Raising a lower bound with many small moment matrices: 6 electrons in 5 orbitals of isoxazole with its C1–H6 bond stretched to 1.45 Å

Isoxazole (C₃H₃NO, SMILES c1cnoc1, with its heavy atoms numbered from the left), with its C1–H6 bond stretched from 1.07 to 1.45 Å. Bond lengths in Å: C1–C5 1.36. We keep 6 electrons in 5 delocalized RHF/6-31G* orbitals, named by their main parts, and freeze the other 30. Filled in the mean field: 1 = p(O) + π(C1–C5), 2 = σ(C1–H6), 3 = p(O) − π(C1–C5). Empty: 4 = π*(C1–C5), 5 = σ*(C1–H6).

Let a_p and b_p remove an up and a down electron from orbital p, and E_pq = a_p†a_q + b_p†b_q. Then H = Σ h_pq E_pq + ½ Σ (pq|rs) (E_pq E_rs − δ_qr E_ps) is defined by these rounded integrals, with h_pq = h_qp and (pq|rs) = (qp|rs) = (rs|pq). Any others are set to zero. That can drop small repulsion integrals, apart from their mean field, which we add to h. With that and the rounding, this H is only a model of the active space. Energies are in millihartree.
h11 = −2228, h22 = −2216, h33 = −2062, h44 = −1793, h55 = −1715, h13 = 18, h14 = −44, h25 = −253, h34 = 75
(11|11) = 594, (11|22) = 199, (11|33) = 345, (11|44) = 386, (11|55) = 202, (22|22) = 582, (22|33) = 333, (22|44) = 322, (22|55) = 570, (33|33) = 401, (33|44) = 401, (33|55) = 337, (44|44) = 467, (44|55) = 326, (55|55) = 603
(13|13) = 76, (14|14) = 66, (23|23) = 16, (24|24) = 17, (25|25) = 163, (34|34) = 100, (35|35) = 12, (45|45) = 13
(11|13) = 103, (11|14) = 58, (11|25) = 39, (11|34) = 92, (22|13) = −49, (22|14) = 5, (22|25) = 15, (22|34) = −92, (33|13) = −26, (33|14) = 5, (33|25) = 86, (33|34) = −36, (44|13) = −37, (44|14) = −35, (44|25) = 85, (44|34) = 14, (55|13) = −49, (55|14) = 7, (55|25) = −4, (55|34) = −95
(12|23) = −4, (12|24) = 3, (12|35) = −3, (12|45) = 3, (13|14) = 55, (13|25) = −17, (13|34) = 31, (14|25) = 5, (14|34) = −20, (15|23) = −3, (15|24) = 3, (15|35) = −3, (15|45) = 3, (23|24) = −15, (23|35) = 12, (23|45) = −13, (24|35) = −12, (24|45) = 14, (25|34) = −38, (35|45) = −12

E₀ is the lowest energy of this finite-basis H for 6 electrons with total spin 0. ⟨H⟩ is linear in the moments γ_pq = ⟨E_pq⟩ and Γ(pq|rs) = ⟨E_pq E_rs⟩ − δ_qr γ_ps, the spin-free one- and two-electron reduced density matrices (RDMs). As H is real, we can take the state to be real, with γ_pq = γ_qp and Γ(pq|rs) = Γ(rs|pq) = Γ(qp|sr). Minimizing ⟨H⟩ over all values of the moments that meet a chosen set of necessary conditions is a semidefinite program, and gives a lower bound (the variational 2-RDM method, or bootstrap).

Our operators are the excitations E_pq, the triplet excitations M_pq = √6 b_p†a_q, the singlet pairs S_pq = b_q a_p + b_p a_q, the triplet pairs T_pq = √6 a_q a_p, the hole pairs S† and T†, and c_p = √2 a_p and c†. The square roots only clear fractions. Averaging a state over all directions of its spin leaves γ and Γ unchanged, so we always do so, for trial states too. Then γ and Γ determine the averages of our operators' products. Normal ordering gives
⟨E_pq†E_rs⟩ = δ_pr γ_qs + Γ(qp|rs)
⟨M_pq†M_rs⟩ = 3δ_pr γ_qs − Γ(qp|rs) − 2Γ(qs|rp)
⟨S_pq†S_rs⟩ = Γ(pr|qs) + Γ(ps|qr)
⟨T_pq†T_rs⟩ = Γ(pr|qs) − Γ(ps|qr)
For holes, add 2δ_pq w_rs + 2δ_rs w_pq − δ_ps w_rq − δ_rq w_ps to each Γ(pq|rs), where w = δ − γ.

The N-representability conditions that we impose are:
- Sum rules, two for the number of electrons and one for the total spin: R = Σ γ_pp − 6, R_pq = Σ_r Γ(pq|rr) − 5γ_pq and V_pq = Σ_r Γ(pr|rq) + γ_pq are zero.
- Box bounds: 0 ≤ γ_pp ≤ 2, 0 ≤ Γ(pp|qq) ≤ 4, and any other γ is within ±1 and Γ within ±2.
- ⟨A†A⟩ ≥ 0 for each single operator A above.
- The square O†O has ⟨O†O⟩ ≥ 0 for every real combination O of the operators in a chosen basis, so that their moment matrix ⟨A†B⟩ is positive semidefinite. It has a block for each type of operator, and the constant 1 counts as type E. Complete blocks give the P (S, T), Q (S†, T†) and G (E, M) conditions.

This H is small enough to diagonalize, so we do that first. To make a trial state, we take the main kets of the exact lowest state, and optimize and round their amplitudes. This trial state, which we don't normalize, gives an upper bound. In its kets, pq creates the singlet pair a_p†b_q† + a_q†b_p†, and pp creates a_p†b_p†.
ψ = 200|11 22 33⟩ − 30|11 33 55⟩ − 26|11 22 44⟩ − 9|22 33 44⟩ − 6|13 22 44⟩ − 5|11 23 45⟩ + 4|11 44 55⟩ + 3|11 22 34⟩ + 2|11 25 34⟩ − 2|11 33 44⟩ + |12 33 45⟩ + |13 44 55⟩ + |33 44 55⟩
Its energy is U ≈ −8156.110, and its correlation energy, counted from its first ket, is 45. The orbitals hold 1.99, 1.95, 1.96, 0.04 and 0.05 electrons, each rounded separately. By the gap we mean U minus the lower bound, and by a gain or loss a rise or fall of the lower bound. We also solve with complete blocks beforehand, and use that bound and E₀ to judge our progress and decide when to stop.

We start with these operators in the basis:
Complete blocks: S†, T†
The bound is then −8286.9.

Small matrices are cheaper than large ones, so instead of enlarging that basis we now choose small sets of operators of one type, and require each set's own moment matrix to be positive semidefinite. Sets may overlap. A step can start a new set, extend one, or merge two, and its cost is the number of new entries below the diagonal. At each step we look for moves that would rule out the current minimizer, and shortlist them by cheap estimates that use ψ. We try each candidate by solving again, and keep the one that gains most for its cost. Those that we show or work through are picked afterwards: the best of each sort of move, and a random sample of the others. Choices are made before rounding, and ties or very near ties are broken arbitrarily. Gains, losses and computed bounds follow from the rounded gaps, so a very small gain or loss shows as zero. Moments, matrix entries, weights and other diagnostics are each rounded from unrounded values, so they can disagree in the last digits, or show as zero when small. Numbers are computed in floating point unless they are called proved. Proved bounds are rounded outwards, and the windows between them come from the printed numbers, as do percentages. By the minimizer we mean the optimal moments, taken near their analytic centre if they aren't unique.

Step 1, showing only what we keep:
step | gap | choice | cost | gain
1 | 130.8 | start {S34, S44} | 1 | 37.2

The dual solution is a certificate: it writes ⟨H⟩ as the bound plus nonnegative terms, such as weighted squares. A term's slack is its value in ψ, so the slacks add up to the gap and show where the bound, or ψ, falls short. In a tight certificate, an operator's square can therefore have a large weight only if the operator nearly annihilates ψ. A certificate's split into squares isn't unique, so squares that we quote in different places can come from different splits.

Step 2. The gap is 93.6. We try 18 candidates, and show 6.
Terms with most slack, taking at most one from each block: the square of S24† − 0.4 S23† + 0.36 S45† + 0.34 S15† + … with weight 107 has 27; the square of T23† + 0.2 T45† + 0.09 T12† − 0.07 T35† + … with weight 65 has 14.
The off-diagonal moments that lower the minimizer's energy most, relative to ψ, are Γ(25|34) = 0.67 (0.09 in ψ; coefficient −76 in ⟨H⟩, counting every term with this moment), γ25 = 0.09 (0.00 in ψ; coefficient −506 in ⟨H⟩), Γ(25|44) = −0.20 (0.00 in ψ; coefficient 170 in ⟨H⟩) and Γ(45|45) = −1.81 (0.00 in ψ; coefficient 13 in ⟨H⟩).
The minimizer has Γ(25|55) = 0.24 (0.00 in ψ; coefficient −8 in ⟨H⟩), γ55 = 0.11, Γ(25|52) = 0.01 and Γ(55|55) = 0.05. For O = E25 − 0.9 E55,
⟨O†O⟩ = [γ55 + Γ(25|52)] + 0.81[γ55 + Γ(55|55)] − 1.8Γ(25|55) = 0.120 + 0.130 − 0.432 = −0.182, against 0.12 in ψ.
candidate | a violated O | ⟨O†O⟩ | in ψ | cost | gain
add S55 to {S34, S44} | S44 + S55 | −7.1 | 0.18 | 2 | 15.8
start {E25, E55} | E25 − 0.9 E55 | −0.18 | 0.12 | 1 | 4.7
start {E34, E52} | E34 − 0.3 E52 | −0.14 | 0.16 | 1 | 5.8
start {M25, M44, M55} | M25 + 0.8 M55 − 0.6 M44 | −1.3 | 0.16 | 3 | 16.6
start {M45, M54} | M45 − M54 | −11 | 0.3 | 1 | 15.5
start {S25, S55} | S25 − 0.9 S55 | −0.75 | 0.075 | 1 | 24.0
We start {S25, S55}.

Step 3. The gap is 69.6. We try 18 candidates, and show 7.
The minimizer has Γ(25|34) = 0.74 (0.09 in ψ; coefficient −76 in ⟨H⟩), γ33 = 1.92, γ55 = 0.09, Γ(25|52) = 0.00 and Γ(34|43) = −0.02. For O = E25 − 0.4 E43,
⟨O†O⟩ = [γ55 + Γ(25|52)] + 0.16[γ33 + Γ(34|43)] − 0.8Γ(25|34) = 0.09 + 0.30 − 0.59 = −0.20, against 0.29 in ψ.
candidate | a violated O | ⟨O†O⟩ | in ψ | cost | gain
merge {S34, S44} and {S25, S55} | S44 + S55 − 0.005 S25 | −7.1 | 0.18 | 4 | 12.7
add S44 to {S25, S55} | S44 + S55 | −7.1 | 0.18 | 2 | 10.6
start {E25, E43} | E25 − 0.4 E43 | −0.20 | 0.29 | 1 | 8.1
start {M14, M44} | M44 + 0.9 M14 | −0.64 | 0.022 | 1 | 5.5
start {M15, M45} | M15 − M45 | −0.78 | 0.13 | 1 | 6.1
start {M45, M54} | M45 − M54 | −11 | 0.3 | 1 | 9.7
start {S44, S55} | S44 + S55 | −7.1 | 0.18 | 1 | 9.2
We start {M45, M54}.

Step 4. The gap is 59.9. We try 19 candidates, and show 6.
Terms with most slack: the square of T23† + 0.22 T45† − 0.18 T35† − 0.1 T24† + … with weight 56 has 15; the square of S23† − 0.85 S15† + 0.61 S35† − 0.53 S24† + … with weight 47 has 12; the square of M45 − 0.03 M54 with weight 34 has 4.5.
The minimizer has Γ(25|34) = 0.76 (0.09 in ψ; coefficient −76 in ⟨H⟩), γ22 = 1.90, γ44 = 0.11, Γ(25|52) = 0.01 and Γ(34|43) = −0.02. For O = E34 − 0.4 E52,
⟨O†O⟩ = [γ44 + Γ(34|43)] + 0.16[γ22 + Γ(25|52)] − 0.8Γ(25|34) = 0.09 + 0.31 − 0.61 = −0.21, against 0.28 in ψ.
candidate | a violated O | ⟨O†O⟩ | in ψ | cost | gain
add M24 to {M45, M54} | M45 − 0.7 M24 | −0.43 | 0.13 | 2 | 3.2
add S22 to {S25, S55} | S55 − 0.7 S25 + 0.3 S22 | −0.17 | 0.089 | 2 | 5.1
start {E25, E34, E52} | E34 − 0.6 E25 − 0.5 E52 | −0.41 | 0.31 | 3 | 15.1
start {E25, E43} | E25 − 0.4 E43 | −0.19 | 0.29 | 1 | 6.6
start {E34, E52} | E34 − 0.4 E52 | −0.21 | 0.28 | 1 | 7.4
start {M35, M54} | M54 + 0.7 M35 | −0.35 | 0.13 | 1 | 0.9
We start {E34, E52}.

Step 5. The gap is 52.5. We try 19 candidates, and show 5.
Slack in each block or other part of the certificate, leaving out any that rounds to zero: single operators 1, E 8, M 3, S 5, S† 26, T† 10.
candidate | a violated O | ⟨O†O⟩ | in ψ | cost | gain
add E43 to {E34, E52} | E34 − 0.3 E52 + 0.2 E43 | −0.10 | 0.14 | 2 | 7.9
add M15 to {M45, M54} | M15 − M45 | −0.72 | 0.13 | 2 | 5.3
start {M15, M24, M45} | M45 − 0.7 M15 − 0.6 M24 | −0.94 | 0.13 | 3 | 7.4
start {M15, M45} | M15 − M45 | −0.72 | 0.13 | 1 | 5.2
start {S34, S55} | S34 − S55 | −0.58 | 0.10 | 1 | 2.2
We start {M15, M45}.

Step 6. The gap is 47.3. We try 18 candidates, and show 6.
Off the diagonal, the energy is lowered most by γ25 = 0.08 (0.00 in ψ; coefficient −506 in ⟨H⟩), Γ(25|34) = 0.49 (0.09 in ψ; coefficient −76 in ⟨H⟩), Γ(11|34) = −0.07 (0.05 in ψ; coefficient 184 in ⟨H⟩) and Γ(25|25) = −0.41 (−0.29 in ψ; coefficient 163 in ⟨H⟩).
The minimizer has Γ(25|25) = −0.41 (−0.29 in ψ; coefficient 163 in ⟨H⟩), Γ(25|55) = 0.028 (0.000 in ψ; coefficient −8 in ⟨H⟩), Γ(22|25) = 0.10 (0.00 in ψ; coefficient 30 in ⟨H⟩), Γ(22|22) = 1.91, Γ(22|55) = 0.01, Γ(25|52) = 0.01 and Γ(55|55) = 0.060. For O = S55 − 0.7 S25 + 0.2 S22,
⟨O†O⟩ = 2Γ(55|55) + 0.49[Γ(22|55) + Γ(25|52)] + 0.08Γ(22|22) − 2.8Γ(25|55) + 0.8Γ(25|25) − 0.56Γ(22|25) = 0.120 + 0.010 + 0.153 − 0.078 − 0.328 − 0.056 = −0.179, against 0.011 in ψ.
candidate | a violated O | ⟨O†O⟩ | in ψ | cost | gain
add E43 to {E34, E52} | E34 − 0.3 E52 + 0.2 E43 | −0.11 | 0.14 | 2 | 8.0
add M24 to {M15, M45} | M45 − 0.8 M24 | −0.59 | 0.14 | 2 | 2.2
add S22 to {S25, S55} | S55 − 0.7 S25 + 0.2 S22 | −0.18 | 0.011 | 2 | 4.0
start {E25, E34, E43} | E25 − 0.9 E34 − 0.4 E43 | −0.35 | 0.18 | 3 | 8.1
start {M24, M45} | M45 − 0.8 M24 | −0.59 | 0.14 | 1 | 2.0
start {M35, M54} | M54 + 0.9 M35 | −0.76 | 0.13 | 1 | 2.2
We add E43 to {E34, E52}.

Step 7. The gap is 39.3. We try 18 candidates, and show 8.
Terms with most slack: the square of S22† − 0.67 S13† + 0.58 S25† + 0.52 S33† + … with weight 42 has 8; the square of E34 − 0.22 E52 + 0.18 E43 with weight 101 has 7.
candidate | a violated O | ⟨O†O⟩ | in ψ | cost | gain
merge {S34, S44} and {S25, S55} | S34 − S55 + 0.1 S25 | −0.93 | 0.10 | 4 | 5.8
add E25 to {E34, E43, E52} | E25 − 0.8 E34 − 0.3 E43 + 0.3 E52 | −0.45 | 0.076 | 3 | 10.9
add M24 to {M45, M54} | M45 − 0.9 M24 | −0.65 | 0.14 | 2 | 2.1
add M24 to {M15, M45} | M45 − 0.9 M24 | −0.65 | 0.14 | 2 | 2.4
add S34 to {S25, S55} | S34 − S55 | −0.92 | 0.10 | 2 | 4.2
start {E24, E45} | E24 + 0.8 E45 | −0.17 | 0.034 | 1 | 1.7
start {E35, E54} | E35 − 0.8 E54 | −0.37 | 0.031 | 1 | 3.9
start {S25, S44} | S25 + 0.8 S44 | −0.37 | 0.056 | 1 | 2.1
We start {E35, E54}.

Step 8. The gap is 35.4. We try 18 candidates, and show 7.
Slack by part: single operators 1.0, E 6.5, M 2.4, S 5.3, S† 14.2, T† 6.0.
The minimizer has Γ(24|54) = −0.11 (0.00 in ψ; coefficient 28 in ⟨H⟩), Γ(22|55) = 0.01, Γ(23|53) = 0.02, Γ(25|52) = 0.01, Γ(33|33) = 1.85, Γ(34|34) = −0.33 and Γ(44|44) = 0.06. For O = S25 + S44 + 0.2 S33,
⟨O†O⟩ = [Γ(22|55) + Γ(25|52)] + 2Γ(44|44) + 0.08Γ(33|33) + 4Γ(24|54) + 0.8Γ(23|53) + 0.8Γ(34|34) = 0.02 + 0.12 + 0.15 − 0.44 + 0.02 − 0.26 = −0.39, against 0.039 in ψ.
candidate | a violated O | ⟨O†O⟩ | in ψ | cost | gain
add E25 to {E34, E43, E52} | E25 − 0.9 E34 + 0.3 E52 | −0.26 | 0.077 | 3 | 9.2
add M35 to {M45, M54} | M45 + 0.9 M35 | −0.37 | 0.14 | 2 | 2.7
add M35 to {M15, M45} | M45 + 0.9 M35 | −0.37 | 0.14 | 2 | 2.7
start {E25, E34, E52} | E25 − 0.9 E34 + 0.3 E52 | −0.26 | 0.077 | 3 | 4.3
start {M35, M45} | M45 + 0.9 M35 | −0.37 | 0.14 | 1 | 2.7
start {S25, S33, S44} | S25 + S44 + 0.2 S33 | −0.39 | 0.039 | 3 | 1.5
start {S25, S44} | S25 + 0.8 S44 | −0.26 | 0.056 | 1 | 1.2
We add E25 to {E34, E43, E52}.

Step 9. The gap is 26.23. We try 18 candidates, and show 7.
Slack by part: single operators 0.9, E 2.7, M 2.3, S 5.6, S† 13.3, T† 1.4.
Terms with most slack: the square of S25† − 0.84 S13† + 0.78 S22† + 0.69 S11† + … with weight 35 has 6; the square of S34 + 0.66 S44 with weight 78 has 2.9.
candidate | a violated O | ⟨O†O⟩ | in ψ | cost | gain
merge {S34, S44} and {S25, S55} | S25 + 0.9 S44 − 0.1 S55 | −0.41 | 0.070 | 4 | 2.16
add M24 to {M15, M45} | M45 − 0.9 M24 | −0.62 | 0.14 | 2 | 1.85
add S33 to {S34, S44} | S44 + 0.7 S34 + 0.2 S33 | −0.16 | 0.046 | 2 | 3.50
add S22 to {S25, S55} | S55 + 0.2 S22 | −0.084 | 0.010 | 2 | 6.80
start {M24, M45} | M45 − 0.9 M24 | −0.62 | 0.14 | 1 | 1.61
start {M25, M44, M52} | M25 − 0.6 M44 − 0.2 M52 | −0.19 | 0.025 | 3 | 3.87
start {S22, S55} | S55 + 0.2 S22 | −0.084 | 0.010 | 1 | 1.46
We add S22 to {S25, S55}.

Step 10. The gap is 19.43. We try 18 candidates, and show 7.
Slack by part: single operators 0.7, E 1.4, M 1.6, S 2.5, S† 10.5, T† 2.7.
The minimizer has Γ(24|54) = −0.12 (0.00 in ψ; coefficient 28 in ⟨H⟩), Γ(35|54) = 0.08 (0.00 in ψ; coefficient −24 in ⟨H⟩), γ44 = 0.08, γ55 = 0.06, Γ(24|42) = −0.06, Γ(24|53) = 0.00, Γ(35|53) = −0.06 and Γ(45|54) = −0.02. For O = E45 + 0.9 E24 − 0.7 E35,
⟨O†O⟩ = [γ55 + Γ(45|54)] + 0.81[γ44 + Γ(24|42)] + 0.49[γ55 + Γ(35|53)] + 1.8Γ(24|54) − 1.4Γ(35|54) − 1.26Γ(24|53) = 0.04 + 0.02 + 0.00 − 0.22 − 0.11 + 0.00 = −0.27, against 0.052 in ψ.
candidate | a violated O | ⟨O†O⟩ | in ψ | cost | gain
add M24 to {M15, M45} | M45 − 0.9 M24 | −0.49 | 0.14 | 2 | 2.03
start {E24, E35, E45} | E45 + 0.9 E24 − 0.7 E35 | −0.27 | 0.052 | 3 | 2.25
start {E24, E45, E54} | E24 + 0.8 E45 + 0.5 E54 | −0.22 | 0.048 | 3 | 2.03
start {M34, M43, M44} | M34 − 0.9 M44 − 0.2 M43 | −0.21 | 0.059 | 3 | 2.91
start {M34, M55} | M55 + 0.6 M34 | −0.14 | 0.050 | 1 | 1.61
start {S25, S33, S44} | S25 + S44 + 0.2 S33 | −0.42 | 0.039 | 3 | 2.08
start {S35, S45} | S35 − 0.8 S45 | −0.10 | 0.049 | 1 | 1.75
We start {S35, S45}.

Step 11. The gap is 17.68. We try 19 candidates, and show 5.
The minimizer has Γ(14|44) = 0.033 (0.001 in ψ; coefficient −70 in ⟨H⟩), γ44 = 0.067, Γ(11|44) = 0.101, Γ(14|41) = −0.05 and Γ(44|44) = 0.054. For O = M14 + M44,
⟨O†O⟩ = [3γ44 − 2Γ(11|44) − Γ(14|41)] + [3γ44 − 3Γ(44|44)] − 6Γ(14|44) = 0.049 + 0.039 − 0.198 = −0.110, against 0.025 in ψ.
candidate | a violated O | ⟨O†O⟩ | in ψ | cost | gain
add M24 to {M15, M45} | M45 − 0.9 M24 | −0.37 | 0.14 | 2 | 1.50
add S14 to {S34, S44} | S34 − 0.9 S14 + 0.8 S44 | −0.087 | 0.061 | 2 | 2.19
start {E24, E45, E54} | E24 + 0.8 E45 + 0.5 E54 | −0.16 | 0.048 | 3 | 1.28
start {M14, M44} | M14 + M44 | −0.11 | 0.025 | 1 | 0.59
start {S25, S44} | S25 + 0.8 S44 | −0.23 | 0.056 | 1 | 1.43
We start {S25, S44}.

Step 12. The gap is 16.25. We try 19 candidates, and show 6.
Terms with most slack: the square of S13† − 0.89 S11† − 0.73 S22† − 0.64 S33† + … with weight 48 has 3.0; the square of S35 − 0.52 S45 with weight 41 has 1.9.
The minimizer has Γ(35|54) = 0.05 (0.00 in ψ; coefficient −24 in ⟨H⟩) and Γ(25|33) = −0.14 (0.00 in ψ; coefficient 172 in ⟨H⟩). For A = S35, B = S45 and C = S23,
⟨A†A⟩ = Γ(33|55) + Γ(35|53) = 0.018
⟨A†B⟩ = Γ(34|55) + Γ(35|54) = 0.035, ⟨B†B⟩ = Γ(44|55) + Γ(45|54) = 0.068
⟨A†C⟩ = Γ(23|35) + Γ(25|33) = −0.05, ⟨B†C⟩ = Γ(24|35) + Γ(25|34) = 0.23, ⟨C†C⟩ = Γ(22|33) + Γ(23|32) = 1.91
So O = A − 0.8B + 0.1C has ⟨O†O⟩ = −0.022, against 0.049 in ψ.
candidate | a violated O | ⟨O†O⟩ | in ψ | cost | gain
add S11 to {S34, S44} | S34 + 0.6 S44 + 0.05 S11 | −0.0080 | 0.031 | 2 | 0.43
add S14 to {S34, S44} | S34 − 0.8 S14 + 0.8 S44 | −0.073 | 0.057 | 2 | 1.92
add S15 to {S35, S45} | S35 − 0.8 S15 − 0.8 S45 | −0.057 | 0.078 | 2 | 1.39
add S23 to {S35, S45} | S35 − 0.8 S45 + 0.1 S23 | −0.022 | 0.049 | 2 | 0.53
start {M14, M55} | M55 − 0.9 M14 | −0.13 | 0.025 | 1 | 0.63
start {M44, M55} | M55 + 0.7 M44 | −0.028 | 0.0033 | 1 | 0.53
We add S14 to {S34, S44}.

Step 13. The gap is 14.33. We try 19 candidates, and show 7.
Slack by part: single operators 0.3, E 1.2, M 0.5, S 4.1, S† 6.4, T† 1.8.
The minimizer has Γ(15|54) = −0.024 (0.000 in ψ; coefficient 6 in ⟨H⟩), Γ(11|44) = 0.110 (0.078 in ψ), Γ(55|55) = 0.056 (0.044 in ψ), γ44 = 0.066, γ55 = 0.062, Γ(14|41) = −0.055 and Γ(14|55) = −0.004. For O = M55 − 0.8 M14,
⟨O†O⟩ = [3γ55 − 3Γ(55|55)] + 0.64[3γ44 − 2Γ(11|44) − Γ(14|41)] + 1.6[Γ(14|55) + 2Γ(15|54)] = 0.018 + 0.021 − 0.083 = −0.044, against 0.022 in ψ.
candidate | a violated O | ⟨O†O⟩ | in ψ | cost | gain
merge {S22, S25, S55} and {S25, S44} | S55 + 0.5 S44 + 0.2 S22 | −0.041 | 0.028 | 2 | 0.35
add S33 to {S25, S44} | S44 + 0.16 S33 | −0.017 | 0.019 | 2 | 0.31
add S33 to {S14, S34, S44} | S44 + 0.7 S34 + 0.2 S33 | −0.072 | 0.046 | 3 | 2.25
start {M14, M55} | M55 − 0.8 M14 | −0.044 | 0.022 | 1 | 0.08
start {M31, M33} | M33 − 0.3 M31 | −0.014 | 0.014 | 1 | 0.16
start {M34, M43, M52} | M34 − 0.16 M43 + 0.06 M52 | −0.025 | 0.019 | 3 | 0.37
start {M44, M55} | M55 + 0.7 M44 | −0.039 | 0.0033 | 1 | 0.80
We start {M44, M55}.

Steps 14 to 18, showing only what we keep:
step | gap | choice | cost | gain
14 | 13.53 | add S33 to {S14, S34, S44} | 3 | 2.58
15 | 10.95 | add M13 to {M44, M55} | 2 | 0.53
16 | 10.42 | merge {S22, S25, S55} and {S25, S44} | 2 | 0.35
17 | 10.07 | add S11 to {S14, S33, S34, S44} | 4 | 0.67
18 | 9.40 | start {M22, M55} | 1 | 0.19

We stop here to keep the program small. We end with 9 sets and 30 entries, for which the bound is −8165.32 and the gap is 9.21:
set | loss if removed
E35, E54 | 0.95
E25, E34, E43, E52 | 34.4
M45, M54 | 0.00
M15, M45 | 0.00
M13, M44, M55 | 1.67
M22, M55 | 0.19
S35, S45 | 0.00
S22, S25, S44, S55 | 30.1
S11, S14, S33, S34, S44 | 12.56
Merging all the sets of each type would take 81 entries and leave a gap of 7.94.

Completing every block, which gives all of P, Q and G, would leave a gap of 1.909. Adding the T1 and T2 conditions as well, ⟨O†O + OO†⟩ ≥ 0 for every cubic O, would leave 0.270.

For a proof in whole numbers, we take the conditions that we chose, and leave out operators or split blocks wherever that loses little. We then search for whole numbers near their sum-of-squares certificate for 20⟨H⟩, by lattice reduction and simulated annealing, having found nothing good enough for 4⟨H⟩ or 10⟨H⟩. Each Gram matrix Z below is given by its lower triangle. It is positive semidefinite, since in Gaussian elimination every pivot is positive, and so Σ Z_AB ⟨A†B⟩ ≥ 0.

E35: 276
E54: −202 148
Pivots: 276, 0.16

E25: 3082
E34: −1069 596
E52: 538 −200 95
E43: −338 150 −61 42
Pivots: 3082, 225, 0.29, 0.16

M55: 791
M44: 468 294
M13: 284 172 110
Pivots: 791, 17, 7.1

M22: 364
M55: 251 175
Pivots: 364, 1.9

S25: 1472
S55: −910 1458
S44: 151 44 39
S22: −117 221 11 34
Pivots: 1472, 895, 2.4, 0.0005

S34: 1253
S44: 1067 916
S14: −506 −422 218
S33: 127 109 −50 13
S11: 69 59 −28 7 4
Pivots: 1253, 7.4, 3.0, 0.006, 0.09

S13†: 5413
S11†: 1186 4225
S14†: 2540 523 3819
S22†: −40 0 30 1914
S33†: −104 373 360 80 1771
S34†: 275 481 350 −150 583 1477
S25†: −60 0 60 −721 120 −250 514
S44†: −200 271 −13 74 316 143 −11 81
S55†: −30 0 30 325 60 −19 −118 21 57
Pivots: 5413, 3965, 2627, 1913, 1662, 1226, 124, 0.06, 0.06

S23†: 1761
S12†: −374 1741
S15†: −200 −598 330
S35†: −8 −200 62 182
S24†: 0 −5 80 55 142
S45†: −231 80 15 0 2 31
Pivots: 1761, 1662, 60, 153, 3.4, 0.04

T15†: 519
T12†: −320 485
T35†: 60 −140 360
T24†: −20 35 −315 311
T23†: 140 −212 −30 56 138
T45†: −15 20 −4 0 −9 1
Pivots: 519, 288, 316, 15, 0.88, 0.05

T25†: 2344
T14†: 0 1970
T13†: 0 1196 1224
T34†: −10 406 315 574
Pivots: 2344, 1970, 498, 481

Sum rules: −8779 R − 1262 R11 − 1636 R13 + 280 R14 + 3016 R22 + 3396 R25 + 1745 R33 − 3792 R34 + 2971 R44 + 4453 R55 − 1256 V11 + 1012 V13 + 60 V14 + 556 V25 − 1303 V33 − 488 V34 + 509 V44 + 1445 V55
Subtract the averages of all these from 20⟨H⟩. For example, these coefficients of 20⟨H⟩ split as follows:
γ34: 3000 = −7984 (S†) − 7488 (T†) + 18472 (sum rules)
Γ(11|34): 3680 = 5080 (S†) + 2392 (T†) − 3792 (sum rules)
Γ(13|31): 1520 = −110 (M) + 5413 (S†) − 1224 (T†) − 2559 (sum rules)
Γ(13|41): 2200 = 5080 (S†) − 2392 (T†) − 488 (sum rules)
Γ(14|14): 1320 = 236 (S) + 1084 (S†)
Γ(22|34): −3680 = 112 (T†) − 3792 (sum rules)
Γ(23|32): 320 = 1761 (S†) − 138 (T†) − 1303 (sum rules)
Γ(25|25): 3260 = 1076 (E) + 884 (S) + 1300 (S†)
Γ(25|34): −1520 = −1076 (E) − 462 (S†) + 18 (T†)
Γ(34|34): 2000 = 300 (E) + 436 (S) + 1264 (S†)
The remainder is −163242 − 38γ11 + 4Γ(11|44) + 103Γ(22|55), which by the box bounds is at least −163318.
So E₀ ≥ −163318/20. The computed bound was −8165.32, so this shorter proof gives up 0.58.

With the trial state, we have proved −8165.90 ≤ E₀ ≤ −8156.10, a window of 9.80, or 22% of ψ's correlation energy. Our earlier diagonalization gave E₀ ≈ −8156.36, so the lower bound is off by 9.54 and the upper by 0.26.